Bottom of the lowest band, from local energies, in a tetragonal lattice with space group P4₃2₁2

A particle in the infinite continuum has H = −∇² + V, where

V = −3 C₁ + 2.5 C₂
C₁ = sin x cos z − sin x sin z + sin y cos z + sin y sin z
C₂ = sin(x + y) cos z + sin(x − y) sin z

The coordinates are the phases bᵢ·r of the cell's reciprocal basis, so ∇² = ∂x² + ∂y² + 1.5∂z², with energies in units of ħ²b₁²/2m. Reciprocal vectors G = (h, j, l) have integer entries, and |G|² = h² + j² + 1.5l². Bound the least energy E₀, which is measured from V's mean.

Bounds are rounded outwards (lower ones down, upper ones up). Percentages come from the printed numbers.

Term by term V ≥ −(3×4 + 2.5×2) = −17, and subdividing the cell proves V ≥ v = −7.38. To improve on E₀ ≥ −7.38, write H = (∇ + ∇S)†·(∇ + ∇S) + ε, with S real and periodic. Here ε = V + ∇²S − |∇S|² is the local energy of exp(−S). The first term is nonnegative and annihilates exp(−S), so min ε ≤ E₀ ≤ max ε (Barta).

Build S from C₁ and C₂. Each symmetrized wave C below has −∇²C = tC, so its coefficient in ∇Cᵢ·∇Cⱼ is that in CᵢCⱼ times (tᵢ + tⱼ − t)/2.

wave | t | size at most
C₁ | 2.5 | 4
C₂ | 3.5 | 2
C₃ = cos 2x + cos 2y | 4 | 2
C₄ = sin 2x sin y + sin x sin 2y | 5 | 2
C₅ = cos x cos 2z + cos y cos 2z | 7 | 2
C₆ = cos 2x cos 2y | 8 | 1
C₇ = sin x sin y cos 2z | 8 | 1
C₈ = cos 2x sin 2z − cos 2y sin 2z | 10 | 2
C₉ = cos 2x cos y cos 2z + cos x cos 2y cos 2z | 11 | 2
C₁₀ = sin 2x sin y sin 2z − sin x sin 2y sin 2z | 11 | 2
C₁₁ = sin 2x sin 2y cos 2z | 14 | 1

C₁² = 1 − (1/2) C₃ + 2 C₇ + (1/2) C₈, so |∇C₁|² = 5/2 − (1/4) C₃ − 3 C₇ − (5/4) C₈
C₁C₂ = (1/2) C₄ + (1/2) C₅ − (1/2) C₉ − (1/2) C₁₀, so ∇C₁·∇C₂ = (1/4) C₄ − (1/4) C₅ + (5/4) C₉ + (5/4) C₁₀
C₂² = 1/2 − (1/2) C₆ − (1/2) C₈ + (1/2) C₁₁, so |∇C₂|² = 7/4 + (1/4) C₆ + (3/4) C₈ − (7/4) C₁₁

For S = s₁C₁ + s₂C₂, ε has mean −2.5 s₁² − 1.75 s₂², and its terms include C₁ times −3 − 2.5 s₁ and C₂ times 2.5 − 3.5 s₂.

The coefficients −1.2 and 5/7 would make ∇²S cancel V. Tuned for a term-by-term estimate, S = −0.34 C₁ + 0.44 C₂ gives
ε = −0.6278 − 2.15 C₁ + 0.96 C₂ + 0.0289 C₃ + 0.0748 C₄ − 0.0748 C₅ − 0.0484 C₆ + 0.3468 C₇ − 0.0007 C₈ + 0.374 C₉ + 0.374 C₁₀ + 0.3388 C₁₁.
The waves add up to at most 13.109 in size, so E₀ ≥ −13.74, which is no better than v.

Tuned for the true minimum, S = −0.56 C₁ + 0.38 C₂ gives
ε = −1.0367 − 1.6 C₁ + 1.17 C₂ + 0.0784 C₃ + 0.1064 C₄ − 0.1064 C₅ − 0.0361 C₆ + 0.9408 C₇ + 0.2837 C₈ + 0.532 C₉ + 0.532 C₁₀ + 0.2527 C₁₁.
Subdivision proves −3.99 ≤ ε ≤ 3.8 everywhere.

Since min ε is concave in S, it can be maximized numerically, and then proved by subdivision. The listed waves join S in order of their terms' sizes in the last ε above. The shortfall is measured from the upper end of −2.910 ≤ E₀ ≤ −2.909, which Ritz's method and a Schur complement give in 564 fully symmetric functions (the ground state is positive, so it has that symmetry).

waves in S | rounded coefficients of C₁, C₂ | E₀ ≥ | relative shortfall | time
C₁ and C₂ | −0.57, 0.38 | −3.99 | 37% | 0.1 s
+ C₉, C₁₀ | −0.62, 0.51 | −3.78 | 30% | 0.7 s
+ C₇, C₈, C₁₁ | −0.72, 0.47 | −3.60 | 24% | 4.0 s
+ C₃, C₄, C₅, C₆ | −0.73, 0.50 | −3.26 | 12% | 0.4 s
+ 11 more from the previous row's ε | −0.79, 0.54 | −3.11 | 6.9% | 0.7 s

The dual of the first row minimizes the energy over densities subject only to the uncertainty relation ⟨−∇²⟩ ≥ (25/16) ⟨C₁⟩²/⟨5/2 − (1/4) C₃ − 3 C₇ − (5/4) C₈⟩ and those for other mixtures of C₁ and C₂. These means are uncertified:

mean of | relaxed density | ground state
C₁ | 1.3 | 1.1
C₂ | −0.52 | −0.43
−∇² | 1.3 | 1.5

Second-order perturbation theory gives −3²×1/2.5 − 2.5²×(1/2)/3.5 ≈ −4.493, which is provably too low, by about 54% of |E₀|.